Four spin-½ bosons on Haldane's sphere at 2l = 4 with Coulomb repulsion, total spin 1

N = 4 spin-½ bosons share the 5 orbitals of one Landau level on a sphere, a finite shell with l = 2. That is the value 2l = (3/2) N − 2 of Halperin's singlet ν = 2/3 state. With n_m the number of pairs of angular momentum 2l − m (spin triplets for even m, singlets otherwise), and Haldane's pseudopotentials V_m as coefficients,
H = 1.0828 n₀ + 0.5732 n₁ + 0.4586 n₂ + 0.4115 n₃ + 0.3928 n₄.
These are the rounded values for 1/r (in units of e²/εℓ) in the n = 0 Landau level, with r the chord in magnetic lengths ℓ and radius √2. There is no neutralizing background. Bound the lowest energy E with total spin S = 1.

Bounds are rounded outwards (lower ones down, upper ones up), and the certificate's constant down. Gaps come from the printed numbers, and the shares of the excess are rounded to sum to 100%.

The 5 numbers n_m ≥ 0 sum to 6, of which S(S + 1)/2 + 3N(N − 2)/8 = 4 are triplets. Spread evenly over the pair states they give 4.364, the mean energy of all 105 states with S = S_z = 1. The best S = 1 vector in 21 occupation states (4 ms) gives E ≤ 3.367. Gaps to the upper bound are given as shares of the 0.997 gained below that mean.

Minimizing ⟨H⟩ over mean n_m, under conditions that every state obeys, bounds E from below. The rank-k density multipole has the square G_k = 4 + 2 Σ R_k(m) n_m ≥ 0, where the 6j symbol in R_k(m) = 5(−1)^m{2 2 4−m; 2 2 k} makes it a polynomial in x = (4 − m)(5 − m)/12 − 1: R₁ = x, R₂ = (12 x² + x − 4)/7. The spin density gives G′_k = 12 + 2 (Σ_triplet − 3 Σ_singlet) R_k n_m ≥ 0.
With G₁ alone, the minimum 2.980 has n₁ = 2 and n₂ = 4, where R₁ ≈ 0, −0.500 and G₁ = 0.
Each row gives the bound, and the multipole that its minimum violates most (relative to its constant term), both from unrounded n_m.
conditions | E ≥ | gap | worst multipole | time
G_k, k ≤ 1 | 2.980 | 39% | all ≥ 0 | <1 ms
all G_k, G′_k | 2.980 | 39% | all ≥ 0 | <1 ms
Onsager's choice, subtracting the potential's own multipole expansion, gives 2.783 (gap 59%).

A rounded certificate for the full linear program subtracts
0.097 G₁ − 0.018 (triplets − 4)
from H, leaving the constant −0.4600 and pair energies ≥ 0.5731. So E ≥ 6·0.5731 − 0.4600 ≥ 2.978. The best trial state's excess of 0.389 over that sits, by unrounded values, in n₀ (90%) and G₁ (8%), with the other 2% in smaller terms. The unrounded certificate, which isn't printed, proves the stronger 2.980.

In all, 2.980 ≤ E ≤ 3.367, with the lower bound from the unrounded certificate.

The mean n_m at each optimum, and the structure factor from all the unrounded n_m (uncertified):
m | x | spread evenly | linear program | best trial
0 | 0.67 | 2.40 | 0 | 0.88
1 | 0 | 1.40 | 2.00 | 1.05
2 | −0.50 | 1.33 | 4.00 | 2.99
3 | −0.83 | 0.60 | 0 | 0.95
4 | −1.00 | 0.27 | 0 | 0.13
G_k/4 for k = 1, …, 4, linear program: 0, 0, 1.79, 1.50.
Best trial: 0.08, 0.81, 1.64, 1.14.

The same conditions, spin by spin:
S | E ≥ | E ≤
0 | 2.998 | 3.025
1 | 2.980 | 3.367
2 | 3.286 | 3.555
The ground state must have S = 0 or 1. A Zeeman term −B S_z forces S = 2 when B > 0.575, and can't when 0 ≤ B < 0.130.